Zero-point energy of ³²S¹²⁷I⁺ from local energies

The ³Σ⁻ state of ³²S¹²⁷I⁺, not rotating and with electron spin ignored, is modelled in cm⁻¹ on the whole line by

H = −1.485 d²/dx² + V, V = 36490y² − 400y³ + 1500y⁴, y = 1 − e⁻ˣ < 1.

Here x = 1.5(r − 2.235) for a bond length r in Å, and the reduced mass 25.538 u gives the kinetic coefficient K = 1.485. V was fitted to B3LYP/def2-TZVPP energies from 2.04 to 2.52 Å (rms error 0.9 cm⁻¹ about its unrounded minimum) and made to keep a single well outside that range; the rounded numbers define H.

Enclose the lowest eigenvalue E₀, and test the spectroscopic formulas for ³²S¹²⁷I⁺ against it. All claims are about this model, not about experiment.

Bounds, including any figure marked "at least", are rounded outwards (lower ones down, upper ones up). Slacks and percentages come from the printed numbers.

Expanding, V = 36490(x² − 1.011x³ + 0.6409x⁴ + …). Perturbation theory then gives levels Y₀₀ + ωₑ(v + ½) − ωₑxₑ(v + ½)², with ωₑ = 2√(1.485·36490) = 465.564818, ωₑxₑ = 1.418186 and Dunham's constant Y₀₀ = 0.024887.

A Morse curve D(y − η)² has levels (2v + 1)√(KD)(1 − η) − K(v + ½)². With D = 36471 and η = 1.4×10⁻⁵, V minus that curve is about −7.148×10⁻⁶ + 1.021y + 19y² − 400y³ + 1500y⁴, which is at least −0.01 (lowest at y = 0.150). So

E₀ ≥ √(1.485·36471)·0.999986 − 1.485/4 − 0.01 ≥ 232.33.

For A = d/dx + W(y), H = K A†A + U with U = V − KW² + K(1 − y)dW/dy, so E₀ ≥ min U. A linear W repeats the Morse comparison. A term wy² in W would cancel the −400y³ at w ≈ −0.859, and keeps U bounded below for |w| < √(1500/1.485) = 31.8. Take

W = −0.50548 + 156.78y − 0.86y²,
U ≈ 232.4389 − 0.002511y − 9.99y² + 0.4475y³ + 1499y⁴.

U has minima 232.4223 at y = −0.058 and 232.4222 at y = 0.058, so E₀ ≥ 232.422. That removes 75% of the Morse bound's slack. It is still 0.031 under the best upper bound below, 232.4526263. In an uncertified grid solution the discarded K⟨A†A⟩ accounts for 1.1×10⁻⁵ cm⁻¹, and the rest is the mean of U above the bound.

From above, take φ = exp(−156.29x − 156.8e⁻ˣ). Integrating by parts, 313.6⟨yⁿ⁺¹⟩ = (1.02 − n)⟨yⁿ⟩ + n⟨yⁿ⁻¹⟩, so ⟨y⟩ = 0.003253, ⟨y²⟩ = 0.003188982943, ⟨y³⟩ = 1.0778×10⁻⁵ and ⟨y⁴⟩ = 3.04388×10⁻⁵. The kinetic energy is 1.485·156.29/2, and

E₀ ≤ ⟨H⟩ ≈ 116.0453250 + 116.3659876 − 0.0043111 + 0.0456582, at most 232.452660.

The local energy Hφ/φ ≈ 232.462 + 4.657y − 20.57y² − 400y³ + 1500y⁴ has variance σ² = 0.047461. Also V ≥ 36500y² − 2, which puts E₁ above 693.1. Temple's inequality, E₀ ≥ ⟨H⟩ − σ²/(E₁ − ⟨H⟩), then lowers ⟨H⟩ by 0.047461/(693.1 − 232.452660) ≈ 0.0001030, to E₀ ≥ 232.452556.

Now multiply φ by a polynomial F(y). Any positive ψ gives Barta's bound E₀ ≥ min Hψ/ψ, which is the factorization with W = −ψ′/ψ; a linear program chooses F for it. Temple's bound uses the F of lowest energy (Ritz's). Each slack is the distance below 232.4526263, relative to the anharmonic shift |E₀ − ωₑ/2| = 0.330.

degree ≤ | Barta | slack | Temple | slack | Ritz (upper) | time
0 | 231.74 | 216% | 232.452556 | 0.021% | 232.452660 | 100 ms
2 | 232.31 | 43% | 232.452564 | 0.019% | 232.452653 | 400 ms
4 | 232.426 | 8.1% | 232.4526261 | 6.1×10⁻⁵% | 232.4526263 | 500 ms
6 | 232.45244 | 0.056% | 232.4526262 | 3.0×10⁻⁵% | 232.4526263 | 900 ms
8 | 232.4526184 | 0.0024% | 232.4526262 | 3.0×10⁻⁵% | 232.4526263 | 1.6 s

Barta's certificate for degree ≤ 4 is F = 1 − 0.00448y + 0.008y² + 0.296y³ + 0.1y⁴. Its local energy dips to 232.4268 at y = −0.056 and 232.4267 at y = 0.054, while φ has an rms width of 0.056 in y. Sturm's theorem shows that neither F nor (H − 232.426)(Fφ)/φ has a root with y ≤ 1.

Barta's bound passes Temple's for φ alone at degree 8. For ³²S¹²⁷I⁺ the best enclosure is 232.4526262 ≤ E₀ ≤ 232.4526263 cm⁻¹. Hence ωₑ/2 = 232.782 is too high by at least 0.32, ωₑ/2 − ωₑxₑ/4 = 232.4279 is too low by at least 0.024 and ωₑ/2 − ωₑxₑ/4 + Y₀₀ = 232.452750 is too high by at least 0.00012.

Gaps and ratios use the printed bounds unless stated. Intermediate decimals and uncertified values are each rounded from full precision. The final lower bound is the table's at degree 6, and the worked certificates are lower rungs.